Weighted clusters for the transverse-field Ising ferromagnet on the square-octagon lattice with the diameters of its octagons, J = (−1, −1, −1), h = 3.5

Spins 1/2 with Pauli matrices X, Y, Z sit on the infinite square-octagon lattice with the diameters of its octagons. Its 2D cell has four sites (A1 to A4), and A4(0,−1) is A4 shifted by (0,−1) cells. Each cell's ten bonds form three symmetry classes:
class 1, J₁ = −1: A1–A2, A1–A3, A2–A4, A3–A4 (making squares)
class 2, J₂ = −1: A1–A4(0,−1), A2–A3(1,0) (making dimers)
class 3, J₃ = −1: A1–A4(1,−1), A1–A4(−1,−1), A2–A3(1,1), A2–A3(1,−1) (diameters, making chains)
H = Σ J ZᵢZⱼ − h Σ Xᵢ counts each bond once, with h = 3.5. Bound the ground-state energy per site, e.

Bounds are rounded outwards (lower ones down, upper ones up). Unless stated otherwise, gaps and percentages come from the printed numbers.

Let z₁, z₂, z₃ be the means of ⟨ZZ⟩ over each class and x that of ⟨X⟩ over the sites. Then e = −z₁ − 0.5 z₂ − z₃ − 3.5 x. A site's X term anticommutes with its half of its bonds, of norm 2.5. Their squares add, so e ≥ −√(3.5² + 2.5²) ≥ −4.3012.

Any state bounds e from above. These repeat a unit along the given cell vectors, perhaps with commuting or disjoint gates on top, so that interval arithmetic can evaluate them on the infinite lattice.
optimized unit | repeated by | e ≤
four unentangled spins | (1,0) (0,1) | −3.725 + 10⁻⁶
four spins with 10 commuting gates exp(−iθSᶻSᶻ), one a bond, in local axes | (1,0) (0,1) | −3.7634
one 16-site cluster | (2,0) (1,−2) | −3.7511
one 16-site cluster joined by four 4-site gates | (2,0) (0,2) | −3.7664

For Anderson's cluster bound, spread one cell's total couplings, −4 for z₁, −2 for z₂, −4 for z₃ and −14 for x, over the matching terms in a cluster, to make an operator W. Averaged over its symmetry copies, ⟨W⟩ = 4e in the ground state, so e ≥ λ/4 for its lowest eigenvalue λ. The weights can be tuned, and other terms added with weights that cancel over equivalent places, since neither changes that average. These are five of 38 clusters tried with tuned weights, each the best trade-off of bound and simplicity in its size range, except II, picked as a weaker contrast:
I, A1 with its five neighbours and one further site: A1, A4(0,−1), A2, A3, A4, A4(1,−1), A4(−1,−1)
II, a square with four of its twelve neighbours: A1, A2, A3(1,−1), A4(1,−1), A1(1,0), A2(0,−1), A3(1,0), A4(0,−1)
III, A1 with its five neighbours and three further sites: A1, A4(0,−1), A2, A3, A4, A4(1,−1), A4(−1,−1), A1(1,0), A1(−1,0)
IV, A1 with its five neighbours and five further sites: A1, A4(0,−1), A2, A3, A4, A4(1,−1), A4(−1,−1), A1(1,0), A1(−1,0), A2(0,−1), A3(0,−1)
V, a class-2 bond with its eight neighbours and two further sites: A1, A4(0,−1), A2, A3, A2(0,−1), A3(0,−1), A4, A1(0,−1), A1(1,0), A1(−1,0), A4(1,−1), A4(−1,−1)

The table has certified lower bounds on e, with the number of free weights in brackets. The gap is from a row's best bound to the best trial state's energy, relative to that energy's magnitude, 3.7664.
cluster | sites | bonds by class | equal weights | tuned weights | added pair terms | added three-site terms | gap | seconds
I | 7 | 4+1+2 | −4.0509 | −3.8642 (5) | −3.8594 (10) | −3.8593 (22) | 2.5% | 0.3
II | 8 | 4+4+4 | −3.8973 | none free | none free | none free | 3.5% | <0.1
III | 9 | 4+3+4 | −3.9483 | −3.8456 (8) | −3.8343 (26) | −3.8342 (83) | 1.8% | 3
IV | 11 | 6+3+4 | −3.9883 | −3.8270 (10) | −3.8168 (57) | not run | 1.3% | 8
V | 12 | 8+3+4 | −3.9956 | −3.8232 (5) | −3.8138 (24) | not run | 1.3% | 3
On V, tuned weights close 75% of the gap from −3.9956 and added pair terms 4.1%. The 7 sites of I beat the 8 of II by 0.038.

Number the sites of IV from 1 to 11. Each row's terms share its weight evenly.
for | terms | equal weight | mean in a ground state of that W | tuned weight
z₁ | 1–3, 1–4 | −4/3 | 0.419 | −2.1
z₁ | 2–10, 2–11 | −4/3 | 0.345 | −1.7
z₁ | 3–5, 4–5 | −4/3 | 0.345 | −0.2
z₂ | 1–2 | −2/3 | 0.601 | −1.8
z₂ | 6–8, 7–9 | −4/3 | 0.462 | −0.2
z₃ | 1–6, 1–7 | −2 | 0.561 | −2.2
z₃ | 2–8, 2–9 | −2 | 0.554 | −1.8
x | 1 | −14/11 | 0.600 | −4.9
x | 2 | −14/11 | 0.619 | −4.3
x | 3, 4 | −28/11 | 0.868 | −1.3
x | 5 | −14/11 | 0.890 | 0
x | 6, 7 | −28/11 | 0.777 | −1.4
x | 8, 9 | −28/11 | 0.780 | −1.2
x | 10, 11 | −28/11 | 0.933 | −0.9
Equal weights let x be 0.600 on site 1 but 0.933 on the equivalent site 10. Tuning gives these two terms the weights −4.9 and −0.45, and both means become 0.810 in a mixture of the tuned W's lowest states. With these rounded weights, interval Cholesky factorization proves W ≥ −15.3103, so e ≥ −3.8276. The table's −3.8270 comes from a separate certificate, with the weights tuned to seven decimals.

That optimum still tells apart operators that the lattice makes equivalent. Added terms equalize the sets (a), (b) and (c) in turn, each the best of up to four tried, using five of the 47 further free weights.
set | added terms | mean just before its turn | weight
(a) | Z₁Z₅ | 0.322 | −0.35
(a) | Z₃Z₄ | 0.389 | 0.19
(a) | Z₁₀Z₁₁ | 0.403 | 0.16
(b) | Y₁Y₂ | −0.112 | −0.44
(b) | Y₆Y₈, Y₇Y₉ | −0.079 | 0.44
(c) | Z₁Z₈, Z₁Z₉ | 0.318 | −0.24
(c) | Z₂Z₆, Z₂Z₇ | 0.326 | 0.08
(c) | Z₃Z₁₀, Z₄Z₁₁ | 0.357 | 0.16
The 14 earlier weights are now −2.4, −1.53, −0.07, −2.38, 0.38, −2.41, −1.59, −6.21, −4.19, −0.99, −0.2, −1.15, −0.87, −0.39. With this rounding, W ≥ −15.2837, so e ≥ −3.8210, a gain of 0.0066. With unrounded weights, the three steps bring 52%, 33% and 15% of the gain. The table's −3.8168 comes from a separate certificate, with all 57 free weights tuned to seven decimals.

The best lower bound is the table's entry for V with added pair terms, whose certificate isn't printed. So −3.8138 ≤ e ≤ −3.7664, which is 0.0414 to 0.0888 below the unentangled state's −3.725. Quantum Monte Carlo on 1024 sites at temperature 1/10 gives an uncertified −3.7670 ± 0.0011, 99% of the way from the lower bound to the upper.
uncertified mean | optimum of cluster V | best trial state | difference × coefficient in e
z₁ | 0.4015 | 0.4565 | −0.0550
z₂ | 0.3678 | 0.4569 | −0.0446
z₃ | 0.3986 | 0.4562 | −0.0576
x | 0.8085 | 0.7501 | 0.2044
The last column adds up to 0.0472, which differs from cluster V's gap of 0.0474 owing to rounding.

Retuning cluster IV, without added terms, at other values of h gives these bounds, beside its uncertified means:
h | e ≥ | z₁ | z₂ | z₃ | x
0.5 | −2.5251 | 0.99 | 0.99 | 0.99 | 0.10
1.5 | −2.7272 | 0.91 | 0.91 | 0.91 | 0.31
2.5 | −3.1455 | 0.72 | 0.71 | 0.72 | 0.54
4.5 | −4.7069 | 0.22 | 0.19 | 0.23 | 0.93
5.5 | −5.6529 | 0.15 | 0.13 | 0.15 | 0.96
7.5 | −7.6016 | 0.09 | 0.08 | 0.10 | 0.98
Used as a trial state at another h, the original ground state has energy e + (−x)(h − 3.5), which can't be below that row's bound. Since e ≤ −3.7664, h = 4.5 gives x ≤ (−4.7069 + 3.7664)/(−1) ≤ 0.941 and h = 2.5 gives x ≥ (−3.1455 + 3.7664)/1 ≥ 0.620.